27 free fermions in a floor plan of nine rectangles

· A · · ·
B C D · ·
E F G H I

The lettered columns are 1, 1, 1, 2 and 2 wide, and the rows, from the top, 2, 2 and 3 high. Spinless fermions fill the lowest 27 levels λₙ of the continuum −∇² in their union, which has hard walls. Bound each level and the total energy. How evenly do they spread?

Bounds are rounded outwards (lower ones down, upper ones up). Gaps and percentages come from the printed bounds.

With area 29, the Li–Yau bound on the sum is 2π×27²/29 ≥ 157.9. Cutting the region into rectangles, and freeing each side that isn't entirely wall, lowers every level. A rectangle's levels are π² times the sum of (half-waves/length)² along x and y:

piece | size | hard on | levels/π²
A | 1×2 | left, right, top | 1 + (1/4)² = 17/16; too high: 1 + (3/4)² = 25/16
BCDEFG | 3×5 | left, bottom | (1/6)² + (1/10)² = 17/450; (1/6)² + (3/10)² = 53/450; (1/2)² + (1/10)² = 13/50; (1/6)² + (1/2)² = 5/18; (1/2)² + (3/10)² = 17/50; (1/2)² + (1/2)² = 1/2; (1/6)² + (7/10)² = 233/450; (5/6)² + (1/10)² = 317/450; (1/2)² + (7/10)² = 37/50; (5/6)² + (3/10)² = 353/450; (1/6)² + (9/10)² = 377/450; (5/6)² + (1/2)² = 17/18; (1/2)² + (9/10)² = 53/50; (5/6)² + (7/10)² = 533/450; (1/6)² + (11/10)² = 557/450; (7/6)² + (1/10)² = 617/450; too high: (7/6)² + (3/10)² = 653/450
HI | 4×3 | right, bottom, top | (1/8)² + (1/3)² = 73/576; (3/8)² + (1/3)² = 145/576; (1/8)² + (2/3)² = 265/576; (5/8)² + (1/3)² = 289/576; (3/8)² + (2/3)² = 337/576; (5/8)² + (2/3)² = 481/576; (7/8)² + (1/3)² = 505/576; (1/8)² + 1 = 65/64; (3/8)² + 1 = 73/64; (7/8)² + (2/3)² = 697/576; too high: (9/8)² + (1/3)² = 793/576

Hard partitions raise every level:

piece | size | levels/π²
A | 1×2 | 1 + (1/2)² = 5/4; too high: 1 + 1 = 2
BCD | 3×2 | (1/3)² + (1/2)² = 13/36; (2/3)² + (1/2)² = 25/36; (1/3)² + 1 = 10/9; 1 + (1/2)² = 5/4; (2/3)² + 1 = 13/9; too high: 1 + 1 = 2
EFGHI | 7×3 | (1/7)² + (1/3)² = 58/441; (2/7)² + (1/3)² = 85/441; (3/7)² + (1/3)² = 130/441; (4/7)² + (1/3)² = 193/441; (1/7)² + (2/3)² = 205/441; (2/7)² + (2/3)² = 232/441; (5/7)² + (1/3)² = 274/441; (3/7)² + (2/3)² = 277/441; (4/7)² + (2/3)² = 340/441; (6/7)² + (1/3)² = 373/441; (5/7)² + (2/3)² = 421/441; (1/7)² + 1 = 50/49; (2/7)² + 1 = 53/49; 1 + (1/3)² = 10/9; (6/7)² + (2/3)² = 520/441; (3/7)² + 1 = 58/49; (4/7)² + 1 = 65/49; (8/7)² + (1/3)² = 625/441; 1 + (2/3)² = 13/9; (5/7)² + 1 = 74/49; (6/7)² + 1 = 85/49; too high: (8/7)² + (2/3)² = 772/441

Crouzeix–Raviart levels μₙ on triangles of diameter at most h give 1/λₙ ≤ 1/μₙ + (0.1893h)² (Liu). This proves λ₂₉ ≥ 16.3, which lets the Lehmann–Goerisch method turn 28 piecewise polynomial Ritz functions into lower bounds. Level by level, there are four lower bounds and two upper ones:

n | ≥ cut | ≥ enclosing 7×7 box | ≥ Liu | ≥ Lehmann | ≤ Ritz | ≤ partitioned
1 | 0.37 | 0.40 | 1.07 | 1.07888 | 1.07890 | 1.30
2 | 1.16 | 1.00 | 1.61 | 1.61398 | 1.61399 | 1.91
3 | 1.25 | 1.00 | 2.29 | 2.29923 | 2.29924 | 2.91
4 | 2.48 | 1.61 | 2.90 | 2.91759 | 2.91761 | 3.57
5 | 2.56 | 2.01 | 4.02 | 4.05431 | 4.05433 | 4.32
6 | 2.74 | 2.01 | 4.15 | 4.18308 | 4.18309 | 4.59
7 | 3.35 | 2.61 | 4.81 | 4.84364 | 4.84366 | 5.20
8 | 4.54 | 2.61 | 5.22 | 5.25329 | 5.25330 | 6.14
9 | 4.93 | 3.42 | 5.91 | 5.95412 | 5.95413 | 6.20
10 | 4.95 | 3.42 | 6.21 | 6.25177 | 6.25178 | 6.86
11 | 5.11 | 3.62 | 6.87 | 6.95308 | 6.95312 | 7.61
12 | 5.77 | 4.02 | 7.33 | 7.39150 | 7.39152 | 8.35
13 | 6.95 | 4.02 | 8.14 | 8.21880 | 8.21882 | 9.43
14 | 7.30 | 5.03 | 8.79 | 8.87572 | 8.87575 | 10.08
15 | 7.74 | 5.03 | 9.48 | 9.62085 | 9.62095 | 10.68
16 | 8.24 | 5.23 | 9.94 | 10.07201 | 10.07209 | 10.97
17 | 8.26 | 5.23 | 10.30 | 10.41983 | 10.41988 | 10.97
18 | 8.65 | 5.84 | 10.38 | 10.49368 | 10.49372 | 11.64
19 | 9.32 | 5.84 | 10.94 | 11.06880 | 11.06885 | 11.69
20 | 10.02 | 6.44 | 11.47 | 11.61708 | 11.61717 | 12.34
21 | 10.46 | 6.84 | 11.64 | 11.77851 | 11.77859 | 12.34
22 | 10.48 | 6.84 | 11.82 | 11.96516 | 11.96523 | 13.10
23 | 11.25 | 7.45 | 13.03 | 13.20606 | 13.20633 | 13.99
24 | 11.68 | 7.45 | 13.34 | 13.53094 | 13.53115 | 14.26
25 | 11.94 | 8.05 | 13.79 | 13.98501 | 13.98529 | 14.26
26 | 12.21 | 8.05 | 14.00 | 14.22360 | 14.22416 | 14.91
27 | 13.53 | 8.25 | 14.50 | 14.70231 | 14.70335 | 17.13

Below, bracketing sums the cut and partitioned columns, and the finer Liu row and the last row sum theirs. The other rows are separate runs. Rows with a polynomial degree use Lehmann–Goerisch and Ritz, on meshes that are plain or graded towards the re-entrant corners. Liu's totals are compared with the last upper bound.

method | size | total ≥ | total ≤ | gap/upper | time
bracketing | 3 and 3 pieces | 187 | 247 | 24% | –
Liu, h = 0.56 | 726 edges | 193.8 | – | 14% | 0.1 s
Liu, h = 0.14 | 11976 edges | 223.9 | – | 1.2% | 2.6 s
degree 2 | 223 functions | no bound, as Ritz value 28 is 17.02 | 238.3 | – | 20 ms
degree 3 | 523 functions | 222.8 | 227.3 | 2.0% | 70 ms
degree 3, graded | 883 functions | 224.5 | 227.0 | 1.1% | 0.1 s
degree 5, graded | 3541 functions | 226.5728 | 226.5760 | 0.0014% | 0.5 s

A uniform gas would have 0.931 particles per unit area. The trial determinant has these densities, uncertified and rounded one by one:

   · 0.60    ·    ·    ·
0.78 1.16 0.79    ·    ·
0.84 1.10 1.09 1.00 0.87